Building the Kantorovich potential of three electrons on 8 sites of a kagome lattice

A finite lattice model has three electrons, at most two per site. Along two unit vectors at 60°, the sites are A (1,0), B (2,0), C (3,0), D (2,1), E (0,2), F (1,2), G (2,2), H (2,3):

  A B C
     D
  E F G
       H

The gate-screened pair energy 100(1/r − 1/√(r² + 4)) is rounded to w = 55, 20, 15, 8, 6, 3 at squared distances r² = 1, 3, 4, 7, 9, 13. A pair on one site has w = 170. The mean occupations are ρ = A 0.25, B 0.25, C 0.7, D 0.2, E 0.7, F 0.55, G 0.15, H 0.2. A plan is a mixture of configurations (lists of occupied sites) with these means, and V is the least mean repulsion of any plan. No quantum state with these occupations has less.

The pair energies are
    A   B   C   D   E   F   G   H
A 170  55  15  20  20  15   8   3
B     170  55  55  15  20  15   6
C         170  55   8  15  20   8
D             170  20  55  55  15
E                 170  55  15   8
F                     170  55  20
G                         170  55
H                             170

Given any potential u on the sites, call a configuration's repulsion minus its sum of u its net energy. If c is the lowest of the 112 net energies, averaging gives V ≥ c + Σ u_i ρ_i. Start from the Hartree potential Σ_j w_ij ρ_j, rounded: u = A 95, B 131, C 166, D 147, E 171, F 175, G 108, H 70. The lowest is CEF, with c = 78 − 166 − 171 − 175 = −434, so V ≥ −434 + 448.25 = 14.25.

If every lowest configuration has at most k electrons in a set S, but ρ(S) > k, raising u on S by δ gains δ(ρ(S) − k), until a fuller configuration ties. Each step scans many sets for an S with a large gain. It lists the configurations that are lowest, then one that ties with them soonest and its present net energy.
1. S = ABDGH has ρ = 1.05 but gets none from CEF. CEG has 1 there, at 43 − 166 − 171 − 108 = −402, so δ = 32. Now u = (127, 163, 166, 179, 171, 175, 140, 102), c = −434, V ≥ 47.85.
2. S = AH has ρ = 0.45 but gets none from CEF, CEG. ACF has 1 there, at 45 − 127 − 166 − 175 = −423, so δ = 11. Now u = (138, 163, 166, 179, 171, 175, 140, 113), c = −434, V ≥ 52.8.
3. S = BH has ρ = 0.45 but gets none from ACF, CEF, CEG. BEG has 1 there, at 45 − 163 − 171 − 140 = −429, so δ = 5. Now u = (138, 168, 166, 179, 171, 175, 140, 118), c = −434, V ≥ 55.05.
4. S = BDFH has ρ = 1.2 but gets at most 1 from ACF, BEG, CEF, CEG. BDE has 2 there, at 90 − 168 − 179 − 171 = −428, so δ = 6. Now u = (138, 174, 166, 185, 171, 181, 140, 124), c = −440, V ≥ 56.25.
5. S = BCDFGH has ρ = 2.05 but gets 2 from ACF, BDE, BEG, BEH, CEF. BFH has 3 there, at 46 − 174 − 181 − 124 = −433, so δ = 7. Now u = (138, 181, 173, 192, 171, 188, 147, 131), c = −454, V ≥ 56.6.
6. S = CDGH has ρ = 1.25 but gets 1 from ACF, BDE, BEG, BEH, BFH, CEF. CDE has 2 there, at 83 − 173 − 192 − 171 = −453, so δ = 1. Now u = (138, 181, 174, 193, 171, 188, 148, 132), c = −455, V ≥ 56.85.
7. S = CGH has ρ = 1.05 but gets at most 1 from ACF, BDE, BEG, BEH, BFH, CDE, CEF. CEH has 2 there, at 24 − 174 − 171 − 132 = −453, so δ = 2. Now u = (138, 181, 176, 193, 171, 188, 150, 134), c = −457, V ≥ 56.95.
8. S = ADEFGH has ρ = 2.05 but gets 2 from ACF, BEG, BEH, BFH, CDE, CEF, CEH. DEH has 3 there, at 43 − 193 − 171 − 134 = −455, so δ = 2. Now u = (140, 181, 176, 195, 173, 190, 152, 136), c = −461, V ≥ 57.05.

The lowest configurations can now be mixed into ρ, and such a plan attains the bound:
probability | configuration | repulsion | sum of u
0.25 | ACF | 15 + 15 + 15 = 45 | 506
0.25 | CEF | 8 + 15 + 55 = 78 | 539
0.15 | BEG | 15 + 15 + 15 = 45 | 506
0.15 | CDE | 55 + 8 + 20 = 83 | 544
0.05 | BEH | 15 + 6 + 8 = 29 | 490
0.05 | BFH | 20 + 6 + 20 = 46 | 507
0.05 | CEH | 8 + 8 + 8 = 24 | 485
0.05 | DEH | 20 + 15 + 8 = 43 | 504
Hence V = 0.25·45 + 0.25·78 + 0.15·45 + 0.15·83 + 0.05·29 + 0.05·46 + 0.05·24 + 0.05·43 = 57.05, which is 166.96 below the mean field, ½Σ_ij w_ij ρ_i ρ_j = 224.01. Relative to that 166.96, the gap was 26% initially, 2.5% after step 2, 0.48% after step 4, 0.12% after step 6 and 0.060% after step 7.

Other starting points would have given:
trial potential | u, rounded | lowest | V ≥ | gap
zero | 0, 0, 0, 0, 0, 0, 0, 0 | CEH | 24 | 20%
the Fermi–Amaldi potential, 2/3 of Σ_j w_ij ρ_j | 63, 87, 111, 98, 114, 116, 72, 46 | CEF | 35.4 | 13%
the potential of ρ less the one unit of charge nearest the site (its own first) | 29, 47, 30, 69, 36, 56, 36, 15 | DEH | 41.2 | 9.5%